Moment hierarchy for the spin-1/2 XXZ model on a six-coordinated tetragonal net, J = (1, 1), Δ = −0.25

Spins 1/2 with Pauli matrices X, Y, Z sit on an infinite six-coordinated tetragonal net. Its 3D cell has two sites (A1, A2), and A1(1,0,0) is A1 shifted by (1,0,0) cells. Each cell's six bonds form two symmetry classes:
class 1, J₁ = 1: A1–A1(1,0,0), A2–A2(0,1,0) (making chains)
class 2, J₂ = 1: A1–A2, A1–A2(0,1,−1), A1–A2(2,1,0), A1–A2(1,−1,−1) (making separate nets)
H = Σ J (XᵢXⱼ + YᵢYⱼ + Δ ZᵢZⱼ) counts each bond once, with Δ = −0.25. Bound the ground-state energy per site, e.

Bounds and proved ranges are rounded outwards (lower ends down, upper ends up), and a tiny safety margin can shift even round values. Gaps and percentages come from the printed numbers.

Let t₁, t₂ be the means of ⟨XX + YY⟩ over each class and z₁, z₂ those of ⟨ZZ⟩ over each class. Then e = t₁ + 2t₂ − 0.25 z₁ − 0.5 z₂. Averaged over spin rotations about z, a bond has ⟨XX⟩ = ⟨YY⟩ = t/2. One bond splits into blocks with ZZ = −1 and 1, with levels −1.75, 2.25, −0.25. Term by term, e ≥ −3 × 1.75 = −5.2500.

Any state bounds e from above. These repeat a unit along the given cell vectors, perhaps with commuting or disjoint gates on top, so that interval arithmetic can evaluate them on the infinite lattice.
optimized unit | repeated by | e ≤
14 unentangled spins | (2,−1,0) (1,2,1) (0,1,−1) | −2.3636
14 spins with 42 commuting gates exp(−iθSᶻSᶻ), one a bond, in local axes | (2,−1,0) (1,2,1) (0,1,−1) | −2.4297
one 14-site cluster | (2,−1,0) (1,2,1) (0,1,−1) | −2.3894
one 14-site cluster joined by two 4-site and two 3-site gates | (2,−1,0) (1,2,1) (0,1,−1) | −2.4054

The matrix ⟨P†Q⟩ over any list of operators is positive semidefinite in every state. A ground state averaged over symmetries keeps its energy, so entries can be equated under translations and 4 point operations, and many vanish or coincide by spin symmetries and time reversal. Optimizing over the remaining entries, or moments, is a semidefinite program, whose dual certificate is verified in interval arithmetic. The list is centred on A1, with 1 included, and reach is the sum of an operator's sites' distances from the centre, in bonds. For example, with A1, A1(1,0,0), A2, A1(−1,0,0) as sites 0 to 3, the matrix's real part includes
P \ Q | X₀ | X₁ | X₂ | iZ₀Y₂ | iZ₀Y₃
X₀ | 1 | (1/2)t₁ | (1/2)t₂ | (1/2)t₂ | (1/2)t₁
X₁ | (1/2)t₁ | 1 | ⟨X₁X₂⟩ | 0 | 0
X₂ | (1/2)t₂ | ⟨X₁X₂⟩ | 1 | −z₂ | 0
iZ₀Y₂ | (1/2)t₂ | 0 | −z₂ | 1 | ⟨Y₂Y₃⟩
iZ₀Y₃ | (1/2)t₁ | 0 | 0 | ⟨Y₂Y₃⟩ | 1

rung | operators added (how many) | moments | e ≥ | relative gap to −2.4297 | uncertified t₁, t₂, z₁, z₂ | seconds
1 | X, Y, Z to reach 1 (21); H's own bond strings to reach 1 (18) | 22 | −3.3751 | 39% | −1.17, −1.17, −0.17, −0.17 | <0.1
2 | X, Y, Z to reach 2 (111); H's own bond strings to reach 4 (123) | 1396 | −3.1802 | 31% | −1.06, −1.12, −0.16, −0.17 | 1
3 | other Pauli strings on bonds to reach 1 (36) | 1396 | −2.7864 | 15% | −0.75, −1.06, −0.09, −0.13 | 1
4 | X, Y, Z to reach 3 (405); other Pauli strings on bonds to reach 4 (246) | 3246 | −2.6654 | 9.7% | −0.69, −1.02, −0.06, −0.10 | 8

Starting from rung 3's −2.7864, each group of operators is either dropped or extended by one shell, and the extensions' gains were used to choose rung 4:
operators | e ≥ if dropped | next reach (how many) | moments | e ≥ if extended
X, Y, Z | −3.3751 | 3 (405) | 1788 | −2.6961
H's own bond strings | −2.7864 | not run | – | –
other Pauli strings on bonds | −3.1802 | 3 (216) | 2649 | −2.7179
Dropping X, Y, Z costs most, 0.5887 or 165% of that rung's gap. Of the extensions that were run, that of X, Y, Z gains most, 0.0903 or 25% of that rung's gap.

Rung 4 raises the −5.2500 found by hand to −2.6654, with a separate certificate that isn't printed. So −2.6654 ≤ e ≤ −2.4297, which is 0.0661 to 0.3018 below the unentangled state's −2.3636. Diagonalizing 8 sites with periods (2,2,0) (1,−1,0) (0,1,1) gives an uncertified −1.3492, which the upper bound rules out for the infinite lattice. Minimizing and maximizing a mean under rung 3 and e ≤ −2.4297 bounds it too.
symmetry-averaged mean | rung 4, uncertified | best trial state | proved range
t₁ | −0.691 | −0.575 | −1.193 to −0.161
t₂ | −1.021 | −0.952 | −1.184 to −0.661
z₁ | −0.061 | −0.033 | not run
z₂ | −0.104 | −0.082 | −0.374 to 0.159
XX on A1–A2(1,0,0) (2 steps) | 0.134 | not run | −0.115 to 0.338
XX on A1–A2(0,1,0) (2 steps) | 0.165 | not run | −0.136 to 0.504
XX on A1–A1(0,1,0) (3 steps) | −0.184 | not run | −0.800 to 0.493
XX on A1–A1(1,1,0) (3 steps) | −0.047 | not run | not run

At other values of Δ, rung 3 and a state with commuting gates, its repeating unit and angles chosen afresh for each row, give these bounds, beside the rung's uncertified means:
Δ | e ≥ | e ≤ | relative gap | t₁ | t₂ | z₁ | z₂ | XX on A1–A2(1,0,0)
−0.85 | −2.6822 | −2.5499 | 5.2% | −0.63 | −0.82 | 0.20 | 0.15 | 0.15
−0.65 | −2.6751 | −2.3795 | 12% | −0.74 | −1.02 | −0.01 | −0.07 | 0.15
−0.45 | −2.7216 | −2.3973 | 14% | −0.75 | −1.05 | −0.06 | −0.11 | 0.15
−0.05 | −2.8632 | −2.4760 | 16% | −0.75 | −1.07 | −0.11 | −0.15 | 0.14
0.15 | −2.9539 | −2.5355 | 17% | −0.75 | −1.06 | −0.14 | −0.18 | 0.14
0.55 | −3.1863 | −2.6888 | 19% | −0.74 | −1.03 | −0.20 | −0.25 | 0.13